Is there a gap in a qubit chain with the moves 0001 ↔ 1000, 0010 ↔ 0100 and 1011 ↔ 1110?

Each site of an infinite chain has the states |0⟩, |1⟩, and H = Σhᵢ, where hᵢ acts on 4 consecutive sites as 2P₁ + 2P₂ + P₃ + P₄, with orthogonal projectors on
P₁: |0001⟩ − |1000⟩
P₂: |0010⟩ − 2|0100⟩
P₃: 3|1011⟩ − 2|1110⟩
P₄: |0110⟩
Bound Δ, the infimum of the positive spectrum over all finite defects and domain walls between zero-energy states.

All bounds are rounded outwards (lower ones down, upper ones up). The percentage width comes from the printed bounds, as does the percentage after “at least”, which is rounded down.

The moves conserve the count N(1). Up to period 3, the repeating patterns on which no term acts are 0, 1 and 01.

Upper bounds. H maps a finite defect in such patterns only to other shapes and positions of it, and any positive level among these is at least Δ (z is the Bloch phase per step, tried at ±1). A search of hundreds of defects for low levels gave these examples:
- …000 1 000… only hops, in steps of 1. On it 5H = 20 − 4z − 4z⁻¹ − 5z³ − 5z⁻³. At z = 1 this is 2/5.
- …111 0 111… only hops, in steps of 2. On it 13H = 13 − 6z − 6z⁻¹. At z = 1 this is 1/13.

On 5 sites, h₁+h₂ splits the strings on which it acts into connected classes:
00001 00010 00100 01000 10000: [[5,0,0,−5,0], [0,7,−4,0,−5], [0,−4,10,−4,0], [−5,0,−4,13,0], [0,−5,0,0,5]]/5, characteristic polynomial x(25x⁴ − 200x³ + 534x² − 536x + 152), eigenvalues 0, 0.461, 1.48, 2.52, 3.54
00011 10001 11000: [[1,−1,0], [−1,2,−1], [0,−1,1]], eigenvalues 0, 1, 3
00101 01001 (and 1 more with this spectrum): [[2,−4], [−4,8]]/5, eigenvalues 0, 2
00110 (and 2 more with this spectrum): 1
01011 01110 (and 2 more with this spectrum): [[9,−6], [−6,4]]/13, eigenvalues 0, 1
10110 11100: [[22,−6], [−6,4]]/13, characteristic polynomial 13x² − 26x + 4, eigenvalues (13 − 3√13)/13, (13 + 3√13)/13

On 7 sites, h₁+h₂+h₃+h₄ has these lowest classes:
0000001 0000010 0000100 0001000 0010000 0100000 1000000: [[5,0,0,−5,0,0,0], [0,7,−4,0,−5,0,0], [0,−4,15,−4,0,−5,0], [−5,0,−4,20,−4,0,−5], [0,−5,0,−4,15,−4,0], [0,0,−5,0,−4,13,0], [0,0,0,−5,0,0,5]]/5, eigenvalues 0.158, 0.637, 1, 2.03, …
the 21 strings connected to 0000011: eigenvalues 0.164, 0.336, 0.560, 0.743, …
0001111 1000111 1011001 1100011 1101100 1110001 1111000: [[13,−13,0,0,0,0,0], [−13,26,0,−13,0,0,0], [0,0,22,0,0,−6,0], [0,−13,0,26,0,−13,0], [0,0,0,0,22,0,−6], [0,0,−6,−13,0,30,−13], [0,0,0,0,−6,−13,17]]/13, characteristic polynomial 169x⁷ − 2028x⁶ + 9581x⁵ − 22724x⁴ + 28389x³ − 17600x² + 4324x − 192, eigenvalues 0.0561, 0.457, 1.31, 1.66, …
1010110 1011010 1011100 1110010 1110100: [[110,0,−30,0,0], [0,110,0,−30,0], [−30,0,65,0,−30], [0,−30,0,46,−52], [0,0,−30,−52,124]]/65, eigenvalues 0.137, 0.725, 1.73, 1.91, …
1011011 1011110 1110011 1110110 1111100: [[31,−6,−6,0,0], [−6,13,0,−6,0], [−6,0,4,0,0], [0,−6,0,26,−6], [0,0,0,−6,4]]/13, eigenvalues 0.162, 0.204, 0.771, 2.22, …

Lower bounds. Let εₘ be the least nonzero level of m consecutive terms with open ends. Terms more than 3 apart commute, so their products are ≥ 0, and ‖h‖ ≤ 2. Squaring the block and adding its translates, as Knabe did, then gives Δ ≥ (mεₘ − 3² × 2)/(m − 3), which no length below makes positive. More flexibly, a semidefinite program makes Σᵢⱼhᵢhⱼ/(m − |i − j|) − γΣhᵢ/m + Y⊗1 − 1⊗Y ≥ 0 on the block, where Y acts on the excited states of m − 1 terms, within each class of strings that they connect. Over all translates Y cancels and only distant products are missing, so H² ≥ γH and Δ ≥ γ.
m | largest matrix | εₘ ≥ | in the class of | unknowns in Y | γ | seconds
4 | 21 | 0.0561 | 0001111 | 135 | fails (≈ −0.39) | 0.05
5 | 50 | 0.0485 | 01101111 | 589 | 0.0535 | 0.3
6 | 98 | 0.0485 | 001101111 | 2609 | 0.0734 | 4
7 | 201 | 0.0173 | 0110111111 | – | not run | 0.08

What mattered at m = 5. Each version of that inequality is limited by a worst block state (uncertified), whose products at distance 0, 1, … add up to about the best γ, in units of its energy. With Y = 0 it has 34, 13, 35, 14, 4% of its energy on successive terms, whereas Y forces equal shares.
version | % of its energy in the leading parts of h | products by distance | γ
Y = 0 | P₁: 73, P₂: 24, P₄: 3, the rest: <1 | 1.968, −0.299, −1.806, −0.697, 0.020 | none
no products beyond distance 3 | P₄: 35, P₁: 28, P₃: 20, P₂: 17 | 1.452, −0.588, −0.303, −0.676 | none
full | P₃: 67, P₄: 31, P₁: 1, P₂: 1 | 1.0269, −0.5428, −0.2546, −0.1810, 0.0051 | 0.0535

So 0.0734 ≤ Δ ≤ 1/13, a width of 4.6% of the upper bound. The level ε₇ ≤ 0.0174, with 33, ≈0, 46, ≈0, 17, ≈0, 4% of its energy on successive terms, lies at least 76% below Δ: the ends put it inside the bulk gap.